An electron in a hexagonal nanocrystal with 13 facets

In nm, the crystal is cut out by z ≥ −2, 2x − z ≤ 5 and 2x + z ≤ 5, with their images under rotations by 60° about z. Bound the lowest eigenvalue λ of the continuum −∇² with hard walls, and the confinement energy 38.1λ/m meV for an effective mass of m = 0.04 electron masses.

Bounds are rounded outwards (lower ones down, upper ones up). Gaps, percentages and energies in meV come from the printed bounds.

facet | copies | corners | area | distance from (0, 0, 0) | copies×area/distance
z = −2 | 1 | (−3/2, −√3/2, −2), (0, −√3, −2), (3/2, −√3/2, −2), (3/2, √3/2, −2), (0, √3, −2), (−3/2, √3/2, −2) | 9√3/2 | 2 | 9√3/4
2x − z = 5 | 6 | (3/2, −√3/2, −2), (3/2, √3/2, −2), (5/2, 5√3/6, 0), (5/2, −5√3/6, 0) | 4√15/3 | √5 | 8√3
2x + z = 5 | 6 | (5/2, −5√3/6, 0), (5/2, 5√3/6, 0), (0, 0, 5) | 25√15/12 | √5 | 25√3/2

The volume is 3√3 + 40√3/3 + 125√3/6 = 223√3/6, and a ball of that volume has a lower level (Faber–Krahn), so λ ≥ 1.596. A trial state that is constant on scaled copies of the surface gives λ ≤ π²Σ(area/distance)/(3×volume) ≈ π²×39.404/(3×64.375), at most 2.014.

The section at height z has the area S = 25√3/2 + 5√3 z + √3 z²/2 for −2 ≤ z ≤ 0 and 25√3/2 − 5√3 z + √3 z²/2 for 0 ≤ z ≤ 5. By Faber–Krahn in the plane it costs at least V = (2.4048255…)²π/S, so the lowest level of −f″ + Vf is a lower bound. With each slab's least V, integrate −f″ + Vf = 1.5f downwards from f(5) = 0:

down to z | largest S | V ≥ | −f′/f
4.8 | 0.03464 | 524 | 23
4.4 | 0.3118 | 58.2 | 7.55
4 | 0.8660 | 20.9 | 4.47
3.6 | 1.697 | 10.7 | 3.14
3.2 | 2.806 | 6.47 | 2.36
2.8 | 4.192 | 4.33 | 1.84
2.4 | 5.854 | 3.10 | 1.45
2 | 7.794 | 2.33 | 1.14
1.6 | 10.01 | 1.81 | 0.869
1.2 | 12.51 | 1.45 | 0.630
0.8 | 15.28 | 1.18 | 0.397
0.4 | 18.33 | 0.991 | 0.162
0 | 21.65 | 0.839 | −0.105
−0.4 | 21.65 | 0.839 | −0.397
−0.8 | 18.33 | 0.991 | −0.724
−1.2 | 15.28 | 1.18 | −1.21
−1.6 | 12.51 | 1.45 | −2.40
−2 | 10.01 | 1.81 | −40

With no node, λ ≥ 1.5. Among states even under x → −x and y → −y, Liu's Crouzeix–Raviart bound (10617 faces) puts the first two levels above 1.59 and 2.84. Given the second, Lehmann–Goerisch turns each Ritz upper bound into a lower one, here with polynomials on 61 tetrahedra:

degree | functions | lower | upper | gap/upper | time
2 | 75 | 1.65 | 1.77 | 6.8% | 20 ms
3 | 259 | 1.7174 | 1.7216 | 0.24% | 40 ms
4 | 622 | 1.71954 | 1.72028 | 0.043% | 80 ms
6 | 2129 | 1.719970 | 1.720061 | 0.0053% | 0.4 s

With 1.719970 ≤ λ ≤ 1.720061, the energy is 1638.27 to 1638.36 meV, of which Faber–Krahn proves 93% and the slices 87%. The lowest level that is odd under x → −x lies in [3.5536, 3.5590], by the same method, so it is 1746.4 to 1751.7 meV higher.